A vacancy with 9 nuclei, in a field

An electron spin 1/2 has H = 100 Sᶻ + Σ A S·I (model values, MHz) with 3 × ¹⁴N (I = 1, A = 50), 3 × ¹¹B (I = 3/2, A = 12) and 3 × ¹¹B (I = 3/2, A = 1). Bound the lowest energy E at M = Sᶻ + Σ Iᶻ = −9/2, −1/2 and 17/2.

Bounds are rounded outwards (lower ones down, upper ones up), and the pieces' minima and the coefficients in Hψ/ψ are rounded down. Gains and percentages come from the printed bounds.

A star of bonds has no sign problem, so by Perron–Frobenius each group's total spin K is maximal in the lowest state, K = (3, 9/2, 9/2). Give each a piece A S·K + βSᶻ − μm, with m = Sᶻ + Kᶻ. These sum to H − μM if Σβ = 100 + 2μ, and then E ≥ μM + the sum of their minima. Their lower Breit–Rabi levels are −A/4 − μm − ½√(A²(K+½)² + 2Aβm + β²), or AK/2 ± β/2 − μm in the stretched states m = ±(K+½). With μ = 0, β = (85, 14, 1) gives E ≥ −134.053 − 38.847 − 3.166 = −176.066 at every M.

Barta's bound is E ≥ min Hψ/ψ for any ψ > 0, with the off-diagonal elements made negative. View a group as 2K qubits with n up, and take ψ = Π zⁿ. To the diagonal energy, flip-flops add −Σ|A|z(2K − n)/2 with the electron up, and −Σ|A|n/(2z) with it down.

M = −9/2. The basis state Sᶻ = −1/2, Kᶻ = (3, −5/2, −9/2) gives E ≤ −(100 + 50×3 − 12×5/2 − 1×9/2)/2 = −107.75. With μ = −5 the minima are:
  A = 50, β = 38, at m = 3/2: −12.5 + 7.5 − ½√(175² + 5700 + 38²) ≥ −102.172
  A = 12, β = 52, at m = −2: −3 − 10 − ½√(60² − 2496 + 52²) ≥ −43.855
  A = 1, β = 0, at m = −5 (stretched): 2.25 + 0 − 25 ≥ −22.750
So E ≥ −102.172 − 43.855 − 22.750 + 22.5 = −146.277. With z = (1.2, 0.55, 0.031), Hψ/ψ is at least:
  electron up, Σn = 7: −264.09 + 55n₁ + 9.3n₂ + 0.515n₃, least at (0, 0, 7): −260.485
  electron down, Σn = 8: 54.25 − 45.834n₁ − 16.91n₂ − 16.63n₃, least at (6, 2, 0): −254.574
So E ≥ −260.485 by Barta. Diagonalizing 77 states certifies [−137.51, −137.50], with ⟨Kᶻ⟩ ≈ (1.66, −1.38, −4.49).

M = −1/2. The basis state Sᶻ = −1/2, Kᶻ = (3, 3/2, −9/2) gives E ≤ −(100 + 50×3 + 12×3/2 − 1×9/2)/2 = −131.75. With μ = −4 the minima are:
  A = 50, β = 31, at m = 3/2: −12.5 + 6 − ½√(175² + 4650 + 31²) ≥ −101.679
  A = 12, β = 60, at m = 1: −3 + 4 − ½√(60² + 1440 + 60²) ≥ −45.476
  A = 1, β = 1, at m = −4: −0.25 − 16 − ½√(5² − 8 + 1²) ≥ −18.372
So E ≥ −101.679 − 45.476 − 18.372 + 2 = −163.527. With z = (1.3, 1.2, 1), Hψ/ψ is at least:
  electron up, Σn = 11: −318.55 + 57.5n₁ + 13.2n₂ + n₃, least at (0, 2, 9): −283.15
  electron down, Σn = 12: 54.25 − 44.231n₁ − 11n₂ − n₃, least at (6, 6, 0): −277.136
So E ≥ −283.15 by Barta. Diagonalizing 115 states certifies [−153.73, −153.72], with ⟨Kᶻ⟩ ≈ (2.50, 1.88, −4.49).

M = 17/2. The basis state Sᶻ = −1/2, Kᶻ = (3, 9/2, 3/2) gives E ≤ −(100 + 50×3 + 12×9/2 + 1×3/2)/2 = −152.75. With μ = −0.4 the minima are:
  A = 50, β = 79.2, at m = 5/2: −12.5 + 1 − ½√(175² + 19800 + 79.2²) ≥ −130.557
  A = 12, β = 12, at m = 4: −3 + 1.6 − ½√(60² + 1152 + 12²) ≥ −36.386
  A = 1, β = 8, at m = 1: −0.25 + 0.4 − ½√(5² + 16 + 8²) ≥ −4.974
So E ≥ −130.557 − 36.386 − 4.974 − 3.4 = −175.317. With z = (2.67, 14.3, 182), Hψ/ψ is at least:
  electron up, Σn = 20: −2045.95 + 91.75n₁ + 91.8n₂ + 91.5n₃, least at (6, 5, 9): −212.95
  electron down, Σn = 21: 54.25 − 34.364n₁ − 6.42n₂ − 0.503n₃, least at (6, 9, 6): −212.732
So E ≥ −212.95 by Barta. Diagonalizing 25 states certifies [−166.5801, −166.5800], with ⟨Kᶻ⟩ ≈ (2.96, 4.49, 1.51).

Each bound's distance from the upper end of E's enclosure, relative to that end's gain below the basis state. The last two bounds optimize a log ψ that is quadratic in the n's:
M | gain | pieces | Barta | quadratic, lower | quadratic, upper
−9/2 | 29.75 | 30% | 413% | −142.64 (17%) | −137.31 (0.64%)
−1/2 | 21.97 | 45% | 589% | −158.80 (23%) | −153.55 (0.77%)
17/2 | 13.83 | 63% | 335% | −168.40 (13%) | −166.5798 (<0.01%)